Extinction rate of a population with infection, pair annihilation and coalescence

Each site of an infinite chain is empty (0) or holds a particle (1). Strings of adjacent sites change as follows:
1 → 0 at rate 1
10 → 11 and 01 → 11 at rate 0.75 each
11 → 00 at rate 1
11 → 10 and 11 → 01 at rate 1 each
Bound the gap α above the empty state: the supremum of the rates at which the mean particle number decays exponentially from every finite start.

Bounds are rounded outwards (lower ones down, upper ones up). The percentage width comes from the printed bounds.

Let [w] count the occurrences of a pattern w, with * for any site, and let a prime denote the expected rate of change. Empty sites can be eliminated, as in [10] = [1] − [11]. Then
[1]′ = 0.5[1] − 5.5[11]
[11]′ = 1.5[1] − 6.5[11] + 1.5[1*1] − 5.5[111]
[1*1]′ = 1.5[11] − 2[1*1] − 5.5[111] + 1.5[1**1] − 2.75[1*11] − 2.75[11*1]
[111]′ = 1.5[11] + 1.5[1*1] − 12[111] + 0.75[1*11] + 0.75[11*1] − 5.5[1111]

Lower bounds. These equations need not close. It is enough to find a combination F, at least a multiple of the particle number, with F′ ≤ −γF in every finite configuration; then α ≥ γ.
- F = [1] has F′ = 0.5[1] − 5.5[11]. On the configurations 1, 11, 101, 111, 1001, 1011, 1101, 1111, −F′/F is −0.50, 2.25, −0.50, 3.17, −0.50, 1.33, 1.33, 3.63. In general −F′ + 0.5F = 5.5[11] ≥ 0, which does not show decay.
- F = 15[1] − 8[11] = 7[1] + 8[01] has F′ = −4.5[1] − 30.5[11] − 12[1*1] + 44[111]. On the configurations 1, 11, 101, 111, 1001, 1011, 1101, 1111, −F′/F is 0.30, 1.80, 0.70, 1.47, 0.30, 1.51, 1.51, 1.26. In general −F′ − 0.3F = 0.9[11] + 32[011] + 12[101] ≥ 0, so α ≥ 0.3.
- F = 30[1] − 26[11] − [1*1] + 12[111] = 15[1] + 3[01] + [001] + 11[010] has F′ = −24[1] + 20.5[11] − 19[1*1] + 4.5[111] − 1.5[1**1] + 11.75[1*11] + 11.75[11*1] − 66[1111]. On the configurations 1, 11, 101, 111, 1001, 1011, 1101, 1111, −F′/F is 0.80, 0.81, 1.14, 0.93, 0.83, 0.96, 0.96, 1.68. In general −F′ − 0.78F = 0.13[1] + 0.47[010] + 6.17[111] + 0.72[0011] + 10.25[0101] + 1.5[1001] + 9.53[1010] + 44[1111] ≥ 0, so α ≥ 0.78.

Upper bounds. Ending the process once its particles span more than 3 sites only speeds the decay. The shapes 1, 11, 101, 111 then have the generator G = [[−2.5,1.5,0,0], [4,−6.5,0,1.5], [2,0,−5,1.5], [2,4,3,−10.5]]. The vector f = (44, 43, 37, 39) has −Gf = (45.5, 45, 38.5, 38.5) ≤ 1.05f, so α ≤ 1.05. Widths 2, 4, 6, 9, 12 with f optimized give 1.34, 0.934, 0.872, 0.8579, 0.85659 (the last in 4 s).

An F with F′ ≥ −γF likewise gives α ≤ γ. Linear programs over the patterns up to each length, verified in integers, give:
length | α ≥ | α ≤ | seconds
1 | fails (≈ −0.50) | 5.00 | 0.1
2 | 0.309 | 2.32 | 0.2
3 | 0.812 | 1.30 | 0.2
4 | 0.845 | 0.989 | 0.2
5 | 0.8548 | 0.905 | 0.3
6 | 0.85617 | 0.876 | 0.4
8 | 0.85645 | 0.8600 | 5

So 0.85645 ≤ α ≤ 0.85659, a width of 0.016% of the upper bound. Of the lengths tried, 2 is the first to prove exponential extinction.